Weighted Anderson clusters for the spin-½ Heisenberg triangular tube

Each cell n ∈ ℤ has spins aₙ, bₙ and cₙ of length ½ (ħ = 1), and

H = Σₙ [aₙ·aₙ₊₁ + bₙ·bₙ₊₁ + cₙ·cₙ₊₁ + 1.5 (aₙ·bₙ + bₙ·cₙ + aₙ·cₙ)].

Bound the ground-state energy per cell, e, by sharing each coupling among its copies in a finite cluster, equally and then optimally.

Gaps come from the printed, rounded bounds.

If the translates of K add up to H, then e is at least K's lowest level. All bounds are verified and rounded outwards. On the consecutive sites a₁, b₁, c₁, a₂, b₂, c₂ (written a₁…c₂), equal shares give

K = a₁·a₂ + b₁·b₂ + c₁·c₂ + (3/4) (a₁·b₁ + a₂·b₂ + b₁·c₁ + b₂·c₂ + a₁·c₁ + a₂·c₂).

The sectors of K begin at −(10 + √145)/8 ≈ −2.7552 for total spin 0 (5 multiplets), −1.783 for 1 (9), −0.25 for 2 (5) and 1.875 for 3 (1). So e ≥ −2.756.

On b₁…b₃, equal shares give

K = a₂·a₃ + (1/2) (b₁·b₂ + b₂·b₃) + c₁·c₂ + (3/4) (a₂·b₂ + a₃·b₃ + b₁·c₁ + b₂·c₂) + (3/2) a₂·c₂.

The sectors of K begin at −2.601 for total spin ½ (14 multiplets), −1.824 for 3/2 (14), −0.658 for 5/2 (6) and 1.875 for 7/2 (1). So e ≥ −2.601.

The lowest multiplet has ⟨a₂·b₂⟩ = −0.19 and ⟨a₃·b₃⟩ = −0.30; ⟨b₁·c₁⟩ = −0.30 and ⟨b₂·c₂⟩ = −0.19. To first order, moving part of a positive coupling to a copy with a higher mean raises the level. Optimizing and rounding gives

K = a₂·a₃ + 0.5 b₁·b₂ + 0.5 b₂·b₃ + c₁·c₂ + 1.25 a₂·b₂ + 0.25 a₃·b₃ + 0.25 b₁·c₁ + 1.25 b₂·c₂ + 1.5 a₂·c₂.

The sectors of K begin at −2.53805 for total spin ½, −1.884 for 3/2, −0.868 for 5/2 and 1.875 for 7/2. So e ≥ −2.539.

Matrix-product states of bond dimension χ give e ≤ −1.671 (χ = 2), −1.864 (χ = 4), −1.972 (χ = 8), −1.996 (χ = 16), −2.010 (χ = 32) and −2.012 (χ = 48). For 11 of the 25 clusters tried, picked by their results, the table has the lower bound with equal shares, that level's total spin, and the bound with optimized shares. A gap is the distance to −2.012 as a fraction of |e| ≈ 2.012.

cluster | spins | states | equal shares | total spin | gap | optimized | gap | time
a₁…c₂ | 6 | 64 | −2.756 | 0 | 37% | −2.756 | 37% | 0.02 s
a₁…a₃ | 7 | 128 | −2.534 | ½ | 26% | −2.525 | 25% | 0.03 s
c₁…a₄ | 8 | 256 | −2.351 | 1 | 17% | −2.350 | 17% | 0.06 s
a₁…c₃ | 9 | 512 | −2.197 | degenerate | 9.2% | −2.164 | 7.6% | 0.06 s
a₁…a₄ | 10 | 1024 | −2.247 | 0 | 12% | −2.150 | 6.9% | 0.2 s
a₁…b₄ | 11 | 2048 | −2.250 | ½ | 12% | −2.142 | 6.5% | 0.4 s
a₁…c₄ | 12 | 4096 | −2.250 | 0 | 12% | −2.136 | 6.2% | 3 s
b₁…a₅ | 12 | 4096 | −2.253 | 0 | 12% | −2.140 | 6.4% | 1 s
c₁…b₅ | 12 | 4096 | −2.253 | 0 | 12% | −2.140 | 6.4% | 1 s
a₁…a₅ | 13 | 8192 | −2.193 | ½ | 9.0% | −2.113 | 5.0% | 2 s
a₁…b₅ | 14 | 16384 | −2.265 | 0 | 13% | −2.091 | 3.9% | 4 s

So −2.091 ≤ e ≤ −2.012. The lower bound comes from the row a₁…b₅, whose shares are listed below. Optimized, a₁…c₃ already beats the −2.193 of 13 spins with equal shares. On a₁…b₄ optimizing gains 0.108. With the rest kept equal, reweighting aₙ·aₙ₊₁, bₙ·bₙ₊₁ and cₙ·cₙ₊₁ alone recovers 24% of the unrounded gain; aₙ·bₙ, bₙ·cₙ and aₙ·cₙ alone, 49% (separate gains need not add up).

On a₁…b₅, the rounded shares below, listed from left to right, prove e ≥ −2.091. At the optimum, some state of the lowest level gives all copies of a term one mean. The means are uncertified.

term | copies' means at equal shares | new shares | common mean at the optimum | trial state
aₙ·aₙ₊₁ | −0.55, −0.24, −0.51, −0.22 | 0.16, 0.34, 0.34, 0.16 | −0.370 | −0.351
bₙ·bₙ₊₁ | −0.55, −0.24, −0.51, −0.22 | 0.16, 0.34, 0.34, 0.16 | −0.370 | −0.351
cₙ·cₙ₊₁ | −0.45, −0.24, −0.49 | 0.2, 0.5, 0.3 | −0.409 | −0.351
aₙ·bₙ | −0.06, −0.06, −0.14, −0.11, −0.65 | 0.03, 0.48, 0.61, 0.4, −0.02 | −0.254 | −0.213
bₙ·cₙ | −0.30, −0.27, −0.24, −0.26 | 0.06, 0.47, 0.66, 0.31 | −0.187 | −0.213
aₙ·cₙ | −0.30, −0.27, −0.24, −0.26 | 0.06, 0.47, 0.66, 0.31 | −0.187 | −0.214

Periodic rings have the uncertified energies per cell −1.6631 for 3 cells (above [−2.091, −2.012]), −2.1352 for 4 (below) and −1.9016 for 5 (above).

With coupling J on aₙ·bₙ, bₙ·cₙ and aₙ·cₙ, the cluster b₁…b₃ has these rounded best shares. The upper bounds use χ ≤ 16.

J | equal-share bound | shares of bₙ·bₙ₊₁ | aₙ·bₙ | bₙ·cₙ | e ≥ | e ≤
0.375 | −2.044 | 0.5, 0.5 | 0.3, 0.075 | 0.1, 0.275 | −2.043 | −1.395
0.75 | −2.170 | 0.5, 0.5 | 0.6, 0.15 | 0.2, 0.55 | −2.160 | −1.559
2.25 | −3.593 | 0.5, 0.5 | 2, 0.25 | 0.25, 2 | −3.011 | −2.503
3 | −4.662 | 0.5, 0.5 | 2.75, 0.25 | 0.25, 2.75 | −3.523 | −3.032